A strict-correlation bound on the ground state of three electrons hopping on 5 sites of a face-centred cubic lattice

A finite lattice model has three spin-polarized electrons, at most one per site. With coordinates in units of 1/√2, the sites are A (0,1,0), B (0,0,1), C (1,1,1), D (0,2,1), E (2,2,1). The Coulomb pair energy 60/r is rounded to w = 60, 42, 35, 30 at squared distances r² = 1, 2, 3, 4. An attraction −w to B (−90 on the site itself) gives the rounded site energies v = A −60, B −90, C −60, D −42, E −30. With n_i counting the particles on site i, the Hamiltonian is Ĥ = T + Σ v_i n_i + W, where W is the total repulsion and T hops with amplitude −t = −5 along the bonds AB, AC, AD, BC, CD, CE. E₀ is its lowest eigenvalue.

Bounds are rounded outwards (lower ones down, upper ones up). Gaps come from the printed numbers.

The pair energies are
   B  C  D  E
A 60 60 60 35
B    60 42 30
C       60 60
D          42

Upper bounds. Without hopping, the best configuration (list of occupied sites) is ABE, with repulsion 60 + 35 + 30 = 125 and site energy −180, so E₀ ≤ −55. A trial vector from diagonalizing 10 states gives E₀ ≤ −60.420, with ⟨n⟩ = A 0.71, B 1.00, C 0.08, D 0.25, E 0.96. Gaps are relative to the 5.420 that hopping gains.

Lower bounds. For any potential u, Ĥ = (T + Σ (v_i + u_i) n_i) + (W − Σ u_i n_i). The first part describes free fermions, and is at least the sum of its lowest filled levels, which are rounded down here. The second is classical, and is at least its minimum over the 10 configurations.
1. Take u = 0. The filled levels sum to −91.943 − 65.459 − 55.472 = −212.874. The classical minimum is 114, at BDE. So E₀ ≥ −98.874 (gap 709%).
2. Take u = −v, which leaves bare hopping. The filled levels sum to −13.428 − 1.675 + 0.000 = −15.103. The classical minimum is 125 − 180 = −55, at ABE. So E₀ ≥ −70.103 (gap 179%).
3. Take the mean field of the trial occupations, Σ_{j≠i} w_ij ⟨n_j⟩, rounded and shifted: u = (43, 17, 105, 60, 0). The filled levels sum to −73.698 − 30.340 − 17.677 = −121.715. The classical minimum is 180 − 208 = −28, at ACD. So E₀ ≥ −149.715 (gap 1648%).
4. Maximize over u, which is Kohn–Sham theory with the strictly correlated functional, and round: u = (23, 18, 48, 12, 0). The filled levels sum to −73.265 − 40.405 − 31.079 = −144.749. The classical minimum is 125 − 41 = 84, at ABE (tied with ACE, BCD, BCE and BDE). So E₀ ≥ −60.749 (gap 6.1%).

Before u is rounded, mixtures of the free ground states and of the classical minima share one density, A 0.73, B 0.99, C 0.10, D 0.25, E 0.93 (uncertified). The determinant of the filled levels is itself a trial state, with energy at most −59.9. The gap of 0.329 has two sources: the trial vector lies 0.116 above step 4's sum of levels and 0.213 above its classical minimum. Eight of the vector's likeliest configurations are
configuration | repulsion W | Σu | W − Σu above its minimum | probability
ABE | 60 + 35 + 30 = 125 | 41 | 0 | 0.681
BDE | 42 + 30 + 42 = 114 | 30 | 0 | 0.236
BCE | 60 + 30 + 60 = 150 | 66 | 0 | 0.043
ABC | 60 + 60 + 60 = 180 | 89 | 7 | 0.024
BCD | 60 + 42 + 60 = 162 | 78 | 0 | 0.011
ACE | 60 + 35 + 60 = 155 | 71 | 0 | 0.0022
ADE | 60 + 35 + 42 = 137 | 35 | 18 | 0.0013
CDE | 60 + 60 + 42 = 162 | 60 | 18 | 0.0010

Changing the hopping, with u optimized anew and each gap relative to that hopping's gain:
t | E₀ ≥, with u = 0 | E₀ ≥, best u | E₀ ≤ | gap
1 | −96.2 | −55.2654 | −55.2463 | 7.8%
3 | −97.2 | −57.314 | −57.151 | 7.6%
5 | −98.9 | −60.749 | −60.420 | 6.1%
10 | −105.6 | −72.08 | −71.34 | 4.5%
30 | −152.0 | −127.13 | −125.04 | 3.0%
100 | −356.7 | −334.69 | −331.10 | 1.3%